Two unequal rooms joined by three doors

The hard box 0 < x < 18, 0 < y < 11 has a thin hard wall at x = 12, open for 0 < y < 4, 5 < y < 6 and 7 < y < 11. Bound the lowest levels of the continuum −∇².

Bounds, including those on the lowest level's shift, are rounded outwards (lower ones down, upper ones up). Gaps, percentages and the shift come from the printed numbers.

Without the wall, the first levels are 445π²/39204 = 0.1120 and 202π²/9801 = 0.2034. With the doors shut, the first is 265π²/17424 = 0.1501059. At energy E, the mode sin qy with q = mπ/11 has κ = √(q² − E), and with unit value at the wall and zero at both ends, its slope drops there by D = κ(coth 12κ + coth 6κ).

Weinstein's method lowers the levels by relaxing ψ = 0 on the wall to the single condition ∫gψ dy = 0. Take g = 12 on (4, 4.25), 5 on (4.25, 4.75), 10 on (4.75, 5), 10 on (6, 6.25), 5 on (6.25, 6.75) and 12 on (6.75, 7), so that G = ∫g sin qy dy = [12 cos(4q) − 7 cos(17q/4) + 5 cos(19q/4) − 10 cos(5q) + 10 cos(6q) − 5 cos(25q/4) + 7 cos(27q/4) − 12 cos(7q)]/q. At E = 0.144:

m | κ | D | G | G²/D ≤
1 | 0.249866i | −1.715 | 15.255 | −135.6
3 | 0.7682 | 1.537 | −9.833 | 63.0
5 | 1.3767 | 2.753 | 1.533 | 0.9
7 | 1.963 | 3.926 | 5.915 | 9.0
9 | 2.542 | 5.084 | −9.547 | 18.0
11 | 3.1186 | 6.237 | 8.604 | 11.9
13 | 3.6933 | 7.387 | −4.699 | 3.0
15 | 4.267 | 8.534 | 0.681 | 0.1
17 | 4.8403 | 9.681 | 1.087 | 0.2
19 | 5.413 | 10.83 | −0.001 | 0.1

The modes that the table skips have G = 0. The later terms add at most 11.5, for a total of at most −17.9. A negative total means that the constraint removes the one level below E, so λ₁ ≥ 0.144. From above, let ψ solve −∇²ψ = Eψ in each room. Across the doors it is piecewise linear, with 0 at the ends and 3 at 2, 3 at 3.5, 2 at 5.5, 3 at 7.5 and 3 at 9. Its transform is F = [3/2 sin(2q) + 6 sin(7q/2) − 6 sin(4q) − 4 sin(5q) + 8 sin(11q/2) − 4 sin(6q) − 6 sin(7q) + 6 sin(15q/2) + 3/2 sin(9q)]/q². At E = 0.146:

m | κ | D | F | F²D ≤
1 | 0.2538366i | −2.6363 | 10.8231 | −308.8
3 | 0.7669 | 1.534 | 9.992 | 153.2
5 | 1.376 | 2.752 | −1.092 | 3.3
7 | 1.9623 | 3.925 | −2.492 | 24.4
9 | 2.542 | 5.084 | 2.584 | 34.0
11 | 3.1183 | 6.237 | −2.026 | 25.7
13 | 3.693 | 7.386 | 0.646 | 3.1
15 | 4.267 | 8.534 | 0.527 | 2.4
17 | 4.840 | 9.680 | −0.204 | 0.5
19 | 5.413 | 10.83 | −0.676 | 5.0

The modes that the table skips have F = 0. The later terms add at most 27.4, for a total of at most −29.8. This has the sign of ∫|∇ψ|² − Eψ², so λ₁ ≤ 0.146. With several functions of each kind the sums become matrices, whose negative eigenvalues count the levels. The first row below starts afresh, with a constant g on each piece of wall and a single hat function in each door, and later rows subdivide these, most finely near the wall's tips. Levels that the first row already fixes to within 0.05% are left out.

functions g, ψ | λ₁ | λ₂ | λ₄ | λ₅ | λ₁'s gap/shift | time
2, 3 | 0.1445 to 0.1469 | 0.295 to 0.317 | 0.3755 to 0.3835 | 0.478 to 0.506 | 47% | 0.2 s
8, 9 | 0.14476 to 0.14533 | 0.2978 to 0.3026 | 0.3774 to 0.3792 | 0.4833 to 0.4888 | 11% | 0.2 s
16, 21 | 0.14492 to 0.14507 | 0.2991 to 0.3003 | 0.3778 to 0.3782 | 0.4844 to 0.4856 | 2.9% | 0.3 s
36, 45 | 0.144984 to 0.144998 | 0.2996 to 0.2998 | 0.3779 to 0.3780 | 0.4848 to 0.4850 | 0.27% | 0.8 s

The shift of λ₁ from the shut room is 0.005107 to 0.005122, and the table divides by the first. That is 13% of what removing the wall would give, with 82% of it open.